Exactly solvable pieces for the spin-1 Heisenberg model on a five-coordinated trigonal net, J = (2/3, 1, 1/3)

Spins 1 sit on an infinite five-coordinated trigonal net. Its 3D cell has six sites (A1 to A6), and A2(0,1,0) is A2 shifted by (0,1,0) cells. Each cell's 15 bonds form three symmetry classes:
class 1, J₁ = 2/3: A1–A2, A1–A2(0,1,0), A3–A6, A3–A6(1,0,0), A4–A5, A4–A5(1,1,0) (making chains)
class 2, J₂ = 1: A1–A5(0,1,−1), A2–A6(0,0,1), A3–A4 (making dimers)
class 3, J₃ = 1/3: A1–A4(−1,0,0), A1–A6, A2–A3, A2–A5, A3–A5(0,0,−1), A4–A6(1,0,1) (making chains)
H = Σ J Sᵢ·Sⱼ counts each bond once, with ħ = 1. Bound the ground-state energy per site, e.

Decimal bounds are rounded outwards (lower ones down, upper ones up). Gaps and percentages come from the printed numbers.

Let cₖ be the mean of ⟨S·S⟩ over class k. The classes have 1, 1/2 and 1 bonds per site, so e = (2/3)c₁ + (1/2)c₂ + (1/3)c₃. An operator inequality on a small piece, averaged over its symmetry copies, constrains c₁, c₂ and c₃ in any state. Minimizing e under such constraints gives a lower bound. A piece's sites are numbered as listed, and a sum of spins shares its letter with its quantum number.

Single bonds allow −2 ≤ c₁, c₂, c₃ ≤ 1, so e ≥ −3, with the optimum c = (−2, −2, −2).

Stars.
(a) On the three-arm star {A1, A2, A2(0,1,0), A5(0,1,−1)}, K = S₂+S₃+S₄ and T = S₁+K give S₁·K = (1/2)T(T+1) − (1/2)K(K+1) − 1, with minimum −4 at (K, T) = (3, 2) (next −3 at (2, 1), then −2 at (1, 0)). Its bonds 1–2, 1–3 (class 1) and 1–4 (class 2) give 2c₁ + c₂ ≥ −4, which the last optimum's −6 violates.
(b) The three-arm star {A1, A6, A4(−1,0,0), A5(0,1,−1)} has the levels of (a). Its bonds 1–4 (class 2) and 1–2, 1–3 (class 3) give c₂ + 2c₃ ≥ −4, which the last optimum's −6 violates.
By (a) and (b), e = (1/3)(2c₁ + c₂) + (1/6)(c₂ + 2c₃) ≥ −4/3 − 2/3 = −2, now at c = (−1, −2, −1).

Complete multipartite pieces.
(c) On the square {A1, A3, A2, A6} (opposite corners first), K = S₁+S₂, L = S₃+S₄ and T = K+L give K·L = (1/2)T(T+1) − (1/2)L(L+1) − (1/2)K(K+1), with minimum −6 at (K, L, T) = (2, 2, 0) (next −5 at (2, 2, 1)). Its bonds 1–3, 2–4 (class 1) and 1–4, 2–3 (class 3) give 2c₁ + 2c₃ ≥ −6, which the last optimum's −4 satisfies.
They gain nothing, as c = (−1, −2, −1) still satisfies both inequalities kept for these pieces. The other is c₁ + c₂ + 2c₃ ≥ −6, from equal weights on the square {A1, A3(−1,0,0), A6, A4(−1,0,0)} (opposite corners first).

Trial states give upper bounds.
Put A2, A4 and A6 down and A1, A3 and A5 up, reversing with each step along the third axis. Then 6 of 6, 3 of 3 and 6 of 6 bonds are antiparallel, so c = (−1, −1, −1) and e ≤ −3/2 = −1.5.
On each antiparallel bond of class 1 or 2, with i up and j down, now apply exp(−2iθ SˣᵢSʸⱼ), and write s = sin θ, u = cos θ. These gates commute, and a partner of spin S shortens a site's mean spin by u^(2S). Summing 2S over a site's partners gives m = 6. With g = uᵐ⁻¹, a gated bond's ⟨S·S⟩ is multiplied by gᵢgⱼ + s(gᵢ + gⱼ), and any other's by u^(2S) for each partner that its ends don't share:
  c₁ = −u¹⁰ − 2su⁵
  c₂ = −u¹⁰ − 2su⁵
  c₃ = −u¹²
At s = 0.14, c ≈ (−1.17225, −1.17225, −0.88801) and e ≤ −1.6636.

Each row keeps the pieces above it, except in the last column. Gaps run from the exact fractions above to the −1.6636 of the gated state, relative to its magnitude.
pieces added | inequalities kept for these pieces (the strongest for each left side) | e ≥ | gap | e ≥ from these and single bonds
single bonds | 6 | −3.0000 | 80% | −3.0000
stars | 13 | −2.0000 | 20% | −2.0000
complete multipartite pieces | 2 | −2.0000 | 20% | −2.6667
The last column also rests on:
  for complete multipartite pieces, e = (1/3)c₁ + (1/2)c₂ + (1/6)(2c₁ + 2c₃) ≥ −2/3 − 1 − 1 = −8/3
Of the inequalities kept in all rows together, eleven aren't printed above, as no bound in the table needs them.

So −2.0000 ≤ e ≤ −1.6636. The gated state leaves slack 0.4833 in (a) and 1.0517 in (b). Multiplied by 1/3 and 1/6, that is 48% and 52% of the gap of 0.3364. With e ≤ −1.6636, single bonds and the lettered inequalities force c₁ ≤ −0.495; c₂ ≤ 0.007; −1.753 ≤ c₃ ≤ 0.010.

Varying J₁ alone also uses:
  2c₁ ≥ −3, from equal weights on the two-arm star {A1, A2, A2(0,1,0)}
  2c₁ + c₂ + c₃ ≥ −5, from equal weights on the four-arm star {A1, A2, A6, A2(0,1,0), A5(0,1,−1)}
The bound is then a broken line:
J₁ | optimal c | e ≥
0 to 1 | (−1, −2, −1) | −4/3 − J₁
1 to 2 | (−3/2, −1, −1) | −5/6 − (3/2)J₁